BeB⁸⁺ at a bond length of 1: finding a lower bound with a short, complete proof

An electron moves around two fixed nuclei on the z axis: A, of charge 5, at z = −0.5, and B, of charge 4, at z = 0.5. The boron nucleus is A, not B. The electron's distances are a from A and b from B. E is the ground-state energy. In atomic units, without the constant Coulomb energy between A and B,
  H = −∇²/2 + V, with V = −5/a − 4/b.
A large variational calculation gives a computed E, which guides the searches but is not used in the proofs. The task is to prove a lower bound without a basis set, and to find an upper bound.

Use the prolate spheroidal coordinates λ = a + b and μ = a − b, and let p = λ² − μ², so that λ ≥ 1, −1 ≤ μ ≤ 1 and V = 2μ/p − 18λ/p. The lowest state is unique and has no nodes, so it is a function of λ and μ. With Δ = ∇²,
  |∇λ|² = 4(λ² − 1)/p, |∇μ|² = 4(1 − μ²)/p, ∇λ·∇μ = 0, Δλ = 8λ/p, Δμ = −8μ/p.

The local energy of φ = exp(−S) is
  W = Hφ/φ = V + ΔS/2 − |∇S|²/2.
For any state ψ of this form, integration by parts gives ⟨ψ|H − W|ψ⟩ = ∫|∇ψ − ψ∇φ/φ|²/2 ≥ 0, so E ≥ inf W (Barta's inequality). Here S must be finite inside the region. It may have cusps, but no kink across a surface, which would add a delta function to W. To be checked by hand, the proof must be short, so allow at most 25 terms in the numerator of W minus a constant, as one fraction in λ and μ. Limits are for ε → 0⁺. Proved bounds are rounded outwards, the window comes from the printed bounds, and its percentage is rounded up.

A beam search adds simple terms to S one at a time, within that limit, with constants sized from the variational calculation. At each step it keeps up to three forms of S, judged by their gap to the computed E and the length of the numerator, and in all it tries about 60. The steps below retrace the start of the winning form, and show in hindsight that all but the last fall short of the final bound. Each new term is compared with others that are picked afterwards, from those that do clearly worse, or from the best few of those that are too long for the search.

Start with S = αλ + βμ, for which
  W = −2α²(λ² − 1)/p − 2β²(1 − μ²)/p + 2(2α − 9)λ/p + 2(1 − 2β)μ/p.
A search over simple configurations finds a few that bound inf W from above.
  At λ = 1 + ε, μ = 1 (at B), εW tends to C₁ = 2α − 2β − 8, which must not be negative.
  At λ = 1.2, μ = −1 (on the axis, 0.10 from A), W is W₁ = −2α² + 120α/11 + 100β/11 − 590/11.
So inf W ≤ W₁ + 50C₁/11 = −2α² + 20α − 90 = −40 − 2(α − 5)². Whatever the coefficients, that is at most −40.

Some candidates for a term γf, with all the coefficients optimized (computed):
  f | terms in the numerator | best γ | inf W
  ln(1 + μ²) | 13 | −1.9 | −17.4
  ln(2 − μ²) | 13 | 1.1 | −19.4
  ln(3 + λ² − μ²) | 22 | 3.1 | −20.8
  μ⁴ | 10 | −0.52 | −20.4
  λμ | 7 | no gain (meaning under about 1% of what is left to gain)
  ln(3 + λ) | 11 | no gain
Another candidate within the limit, 1/(4 − μ), does better at this step. But the winning form has f = ln(1 + μ²), for which Δf = (8(1 − 3μ²)/(1 + μ²) + 16(μ⁴ − μ²)/(1 + μ²)²)/p, so that S = αλ + βμ + γ ln(1 + μ²) and
  W = −2α²(λ² − 1)/p + 2(2α − 9)λ/p + 2(1 − 2β)μ/p + 4γ(1 − μ²)/(p(1 + μ²)) − 8γμ²/(p(1 + μ²)) − 8γμ²(1 − μ²)/(p(1 + μ²)²) − 2(1 − μ²)(β + 2γμ/(1 + μ²))²/p.
A search over simple configurations finds a few that bound inf W from above.
  At λ = 1, μ = 1 − ε (at B), εW tends to C₁ = 2α − 2β − 2γ − 8, which must not be negative.
  At λ = 1.2, μ = −0.5 (0.35 from A), W is W₁ = −88α²/119 − 150β²/119 + 240βγ/119 − 96γ²/119 + 480α/119 + 200β/119 − 16γ/119 − 2260/119.
  At λ = 1.2, μ = −1 (on the axis, 0.10 from A), W is W₂ = −2α² + 120α/11 + 100β/11 − 100γ/11 − 590/11.
So inf W ≤ 3W₁/4 + W₂/4 + 2965C₁/23562 = −251α²/238 − 225β²/238 + 180βγ/119 − 72γ²/119 + 10105α/1683 + 38660β/11781 − 30928γ/11781 − 675275/23562, which is concave. Whatever the coefficients, that is at most −17.26.

Some candidates for a term δf, with all the coefficients optimized (computed):
  f | terms in the numerator | best δ | inf W
  μ⁴ | 18 | −0.043 | −17.10
  1/λ | 22 | 0.089 | −17.27
  μ²/(1 + μ²) | 21 | 0.54 | −17.24
  ln(3 + λ² − μ²) | 42 | 0.23 | −17.27
  μ³ | 16 | 0.077 | −17.22
  λμ | 19 | no gain
Another candidate within the limit, μ⁶, does better at this step. But the winning form has f = μ⁴, for which Δf = 16(3μ² − 5μ⁴)/p, so that S = αλ + βμ + γ ln(1 + μ²) + δμ⁴.
The winning form has one more term, μ³, which raises inf W to about −16.91 (computed). But no short proof is found beyond this step, so stop here.
This step's optimum has α ≈ 2.65, β ≈ 0.501, γ ≈ −1.71 and δ ≈ −0.0432. To leave room to round the coefficients, aim for E ≥ −17.2. No short proof of that is found, so settle for E ≥ −17.22. The best bound proved along the way is E ≥ −16.94, with S = 21λ/8 + 47μ/40 − 13 ln(1 + μ²)/10 − 7μ⁴/40 − μ³/4, but its proof is not short enough to check by hand.

Round the coefficients to fractions one at a time, optimizing the rest again. Repeat with larger denominators, and keep the shortest proof found. With S = 2.65λ + 0.5μ − 1.72 ln(1 + μ²) − 0.04μ⁴,
  p(V + 17.22) = 17.22λ² − 18λ + 2μ − 17.22μ²
  pΔS/2 = 10.6λ − 2μ − 0.96μ² + 1.6μ⁴ − 6.88/(1 + μ²) + 20.64μ²/(1 + μ²) + 13.76μ²/(1 + μ²)² − 13.76μ⁴/(1 + μ²)²
  p|∇S|²/2 = 14.045(λ² − 1) + 2(1 − μ²)(0.5 − 0.16μ³ − 3.44μ/(1 + μ²))²
The variables separate, as p(W + 17.22) = F + G with
  F = 14.045 − 7.4λ + 3.175λ²
  G = −18.18μ² + 1.6μ⁴ − 6.88/(1 + μ²) + 20.64μ²/(1 + μ²) + 13.76μ²/(1 + μ²)² − 13.76μ⁴/(1 + μ²)² − 2(1 − μ²)(0.5 − 0.16μ³ − 3.44μ/(1 + μ²))²
Numerically, F is lowest near λ = 1.17, at 9.733, and G near μ = −1.00, at −9.700. As p > 0, it is enough to prove F ≥ 9.72 and G ≥ −9.72.
Clearing the denominators of F,
  N = 40(F − 9.72) = 173 − 296λ + 127λ²
Put λ = 1 + w, with w ≥ 0. Then
  N = 4 − 42w + 127w²
    Its terms come closest to cancelling near w = 0.18, so try simple squares, including some that are small there, and choose among them by linear programming:
    = 7(1 − 6w)²/2 + 1/2 + w²
Clearing the denominators of G,
  M = 1250(1 + μ²)²(9.72 + G) = 2925 + 8600μ + 5766μ² + 400μ³ + 4757μ⁴ − 8200μ⁵ − 18164μ⁶ − 400μ⁷ + 4688μ⁸ − 400μ⁹ + 64μ¹⁰ + 64μ¹²
Put μ = 1 − 2v, with 0 ≤ v ≤ 1. Then
  M = 100 + 154224v − 813536v² + 1513312v³ + 2832v⁴ − 4907520v⁵ + 9553664v⁶ − 10377216v⁷ + 9125888v⁸ − 7331840v⁹ + 4390912v¹⁰ − 1572864v¹¹ + 262144v¹²
    = 50000v⁴(1 − 2v²)²(1 − v)² + 400v(1 − v³)(3 − 5v²)² + 8v(1 − v)²(160 + 107v⁹ + 2000v¹⁰) + 16v⁴(1 − v)⁵(154920 + 6563v⁴)/5 + 28v(1 − v)⁶(5372 + 1857v⁵)/3 + (1 − v)⁸(100 + 100000v + 287056v² + 274000v³ + 210893v⁴ + 5000v⁵) + 16v/3 + v⁴/3 + 64v⁷/3 + 42v⁸/5 + 8v⁹ + 55v¹² + 8v¹³/5
In the final forms, every term is a product of squares and of factors that are nonnegative in the allowed ranges, so W ≥ −17.22 everywhere, and E ≥ −17.22.

For an upper bound, try ψ = P exp(−S), with S = αλ and P a polynomial. With the parameters optimized (computed), a constant polynomial gives −13.640. Add up to three more terms, one at a time, for as long as each closes at least 5% of the gap to the computed E and leaves the working short.
For the first of them, 10 candidates are tried. The best, and a few of those that do clearly worse, would give:
  λμ: −14.434
  μ: −14.570
  μ²: −15.246
  μ⁴: −15.075
Keep μ².
The other nine are tried for the next term, and are listed in the same way:
  μ⁴: −15.311
  λ: −15.246
  λ²: −15.246
  μ: −16.175
  μ³: −16.134
Keep μ.
The other eight are tried for the next term, and are listed in the same way:
  λ²μ²: −16.175
  λ³: −16.175
  μ³: −16.524
  λ: −16.175
Keep μ³.

Take S = 8λ/3 and P = 2 + 7μ² − 3μ − 5μ³. By the variational principle E ≤ ⟨WP² + |∇P|²/2⟩/⟨P²⟩, where ⟨X⟩ is the mean of X with weight exp(−2S). Here
  W = V + ΔS/2 − |∇S|²/2 = 2(64 − 33λ + 9μ − 64λ²)/(9p)
  P² = 4 − 12μ + 37μ² − 62μ³ + 79μ⁴ − 70μ⁵ + 25μ⁶
  |∇P|²/2 = 2(9 − 84μ + 277μ² − 336μ³ − 61μ⁴ + 420μ⁵ − 225μ⁶)/p
The volume element is proportional to λ² − μ², with μ from −1 to 1 and λ from 1 to ∞. Every integrand is then a polynomial times exp(−kλ), and the integrals Aₙ of λⁿ exp(−kλ) obey Aₙ = A₀ + nAₙ₋₁/k.
With the exact means, ⟨P²⟩ ≈ 25.9067 and ⟨WP² + |∇P|²/2⟩ ≈ −427.956, which proves E ≤ −16.519.

Together, −17.22 ≤ E ≤ −16.519, a window of 0.701. The continuum starts at 0, so the state is bound, and the window is at most 4.3% of its binding energy.